Two-dimensional H in a harmonic well, odd in x: a short moment bootstrap, with its complete proof

An electron moves in the xz plane at distance r from a charge 1 fixed at the origin, and at distance ρ from the z axis. A harmonic trap centred on the origin has frequency 0.3 along z and 0 across. E is the lowest level that is odd in x. In atomic units
  H = −∇²/2 + V, with V = 9z²/200 − 1/r.
A large variational calculation gives a computed E, which guides the searches but is not used in the proofs. The task is to bound E from both sides without a basis set, by a proof that can be checked by hand.

The configurations are 0 ≤ ρ ≤ r, and V = −1/r + 9r²/200 − 9ρ²/200. The lowest state is unique and has no nodes beyond those that its symmetry forces, so it is χ times a function of r and ρ², where χ = x. As ∇²χ = 0, ∇²(χf) = χΔf, where Δf = ∇²f + 2∇χ·∇f/χ. Then, off the axis,
  |∇r|² = 1, |∇ρ|² = 1, ∇r·∇ρ = ρ/r, Δr = 3/r, Δρ = 2/ρ.

Let ψ be the lowest state, ⟨X⟩ the mean of X with weight |ψ|², and g = ∇ ln(ψ/χ). For any function f, ⟨f(H − E)⟩ = 0, which after integrating by parts reads
  ⟨f|g|²/2 + f(V − E) − Δf/4⟩ = 0.
For any vector field Y, integrating by parts gives
  ⟨Y·g + div Y/2⟩ = 0,
where div includes the weight |χ|², so that div(h∇v) = ∇h·∇v + hΔv. Here Y and ∇f must stay bounded near the charges, have no jumps, and grow at most like a power, so that no boundary term is left. The bootstrap keeps a few of these identities, forgets that they come from a wave function, and allows any probability distribution of the configuration and of g that satisfies them. The bound is the lowest energy of any allowed distribution. An identity that this distribution already satisfies can't improve it alone. One that it violates may not either, if other distributions tie with it. To prove a bound, add the identities with multipliers, so that f and Y become sums, and κ multiplies the virial theorem, ⟨|g|²/2 − V′/2⟩ = 0, where V′ is the derivative of V with respect to a dilation, which multiplies each term by its degree in length. Completing the square in g gives
  ⟨f(V − E) − κV′/2 − Δf/4 + div Y/2 − |Y|²/(2(f + κ))⟩ ≤ 0, provided that f ≥ 0 and f + κ ≥ 0.
So if the function in these brackets is nowhere negative with E₀ in place of E, then (E − E₀)⟨f⟩ ≥ 0, and E ≥ E₀. “Proved” means that this was verified rigorously for all configurations by Bernstein subdivision. Proved bounds are rounded outwards, the window comes from the printed bounds, and its percentage is rounded up. Limits are for ε → 0⁺, and a vanishing probability can still add to a mean that is large there. The distributions are rounded, so they meet even the kept identities only to within about 3% of their terms.

Each round scans a list of 11 simple identities for single additions, taking each f with its matching Y. It also looks for groups, by adding all the identities up to some degree and, if they gain, dropping the least useful in turn. It sets aside additions that gain too little, are numerically doubtful, or would bring more than 6 new identities or 9 in all. Of the rest it keeps the one with the largest estimate of ln(old gap/new gap)/(n + 1), even if another has a better bound. Here n is the number of identities added, and the gap is to the computed E. Any other additions shown are picked afterwards, and only if their bounds are worse and don't nearly tie.

Start with (1) and (2):
  (1) f = 1: ⟨|g|²⟩/2 − ⟨1/r⟩ + 9⟨r²⟩/200 − 9⟨ρ²⟩/200 − E = 0.
  (2) Y = ∇r: ⟨∇r·g⟩ + 3⟨1/r⟩/2 = 0.
With f = 1 and Y = 0.667∇r, E ≥ −0.223 is proved.

Round 1. Some of the candidate identities:
  (3) f = ρ²: ⟨ρ²|g|²⟩/2 − 3/2 − ⟨ρ²/r⟩ + 9⟨r²ρ²⟩/200 − 9⟨ρ⁴⟩/200 − E⟨ρ²⟩ = 0.
  (4) Y = ρ²∇r: ⟨ρ²∇r·g⟩ + 5⟨ρ²/r⟩/2 = 0.
  (5) Y = ρ∇ρ: ⟨ρ∇ρ·g⟩ + 3/2 = 0.
  (6) f = r: ⟨r|g|²⟩/2 − 3⟨1/r⟩/4 − 1 + 9⟨r³⟩/200 − 9⟨rρ²⟩/200 − E⟨r⟩ = 0.
  (7) The virial theorem, from ⟨[H, G]⟩ = 0 for the generator G of dilations: ⟨|g|²⟩/2 − ⟨1/r⟩/2 − 9⟨r²⟩/200 + 9⟨ρ²⟩/200 = 0.
  (8) Y = r∇r: ⟨r∇r·g⟩ + 2 = 0.
Adding identities to those kept so far would give (computed):
  (3) and (4): no gain (meaning under about 1% of what is left to gain)
  (7): no gain
  (5), (6) and (8): E ≥ −0.182
Keep (5), (6) and (8). Leaving one of them out would give, for example (computed):
  (5) and (6) alone: no gain
  (6) and (8) alone: no gain
With none left out, the optimum is near f = 1 + 0.00347r and Y = (0.706 + 0.0964r)∇r − 0.0985ρ∇ρ.
The search goes on, and adds identities in three more rounds. A short proof is then sought for each round in turn, from the last back, and this is the latest round that gives one. The best bound proved along the way, by Bernstein subdivision, is E ≥ −0.1497, with f = 1 + 0.14132r + 0.00403r², Y = (0.7909 + 0.1642r + 0.0622r²)∇r + (−0.03998ρ − 0.06rρ)∇ρ and κ = 0.16.

No short proof is found for E₀ = −0.186, so settle for E₀ = −0.19. Try larger and larger scales for the multipliers, rounding them to whole numbers one at a time and optimizing the rest again. The shortest proof found has f = 70 and Y = (48 + 7r)∇r − 7ρ∇ρ. Then
  Δf = 0
  div Y = 144/r + 7
  |Y|² = (48 + 7r)² − 14ρ²(48 + 7r)/r + 49ρ²
  U = f(V − E₀) − Δf/4 + div Y/2 = 2/r + 16.8 + 3.15r² − 3.15ρ²
No term of f is negative, so it remains to show that 2fU ≥ |Y|². Multiply by D = 10r, which is positive:
  2DU = 40 + 336r + 63r³ − 63rρ²
  D|Y|² = 23040r + 6720r² − 6720ρ² + 490r³ − 490rρ²
  N = D(2fU − |Y|²) = 2800 + 480r − 6720r² + 6720ρ² + 3920r³ − 3920rρ²
Put ρ = rv, with r ≥ 0 and 0 ≤ v ≤ 1. Then
  N = 2800 + 480r − 6720r² + 3920r³ + 6720r²v² − 3920r³v² = 98(1 − v²)(5 − 4r)² + 2352r(1 − r)²(1 − v²) + 32r(1 − v²)(8 − 7r)² + 350 + 2450v² + 480rv²
In the final forms, every term is a product of squares and of factors that are nonnegative in the allowed ranges, so N ≥ 0 everywhere, and E ≥ −0.19.

For an upper bound, try ψ = χP exp(−S), with S = αr and P a polynomial. With the parameters optimized (computed), a constant polynomial gives −0.1276.
For one more term in it, eight candidates are tried. The best, and a few of those that do clearly worse, would give:
  r²: −0.1321
  ρ⁴: −0.1279
  r⁴: −0.1303
  r² − ρ²: −0.1433
Keep r² − ρ².
The other seven are tried for the next term, and are listed in the same way:
  ρ²: −0.1442
  r: −0.1472
  r³: −0.1440
Keep r.

Take S = r and P = 7 − (r² − ρ²) + 4r. By the variational principle E ≤ ⟨WP² + |∇P|²/2⟩/⟨P²⟩, where ⟨X⟩ is now the mean of X with weight |χ|² exp(−2S). Here
  W = V + ΔS/2 − |∇S|²/2 = 1/(2r) − 1/2 + 9r²/200 − 9ρ²/200
  P² = 49 + 56r + 2r² + 14ρ² − 8r³ + 8rρ² + r⁴ − 2r²ρ² + ρ⁴
  |∇P|²/2 = 8 − 8r + 8ρ²/r + 2r² − 2ρ²
Averaged over directions with weight |χ|², ρ² → 3r²/4, ρ⁴ → 5r⁴/8 and ρ⁶ → 35r⁶/64. The radial integral has the weight r³, with r from 0 to ∞. Every integrand is then a polynomial times an exponential, and ∫rⁿ exp(−kr) = n!/kⁿ⁺¹.
With the exact means, ⟨P²⟩ = 3201/16 and ⟨WP² + |∇P|²/2⟩ ≈ −29.366, which proves E ≤ −0.1467.

Together, −0.19 ≤ E ≤ −0.1467, a window of 0.0433. The continuum for this symmetry starts at 0.15, so the state is bound, and the window is at most 15% of its binding energy.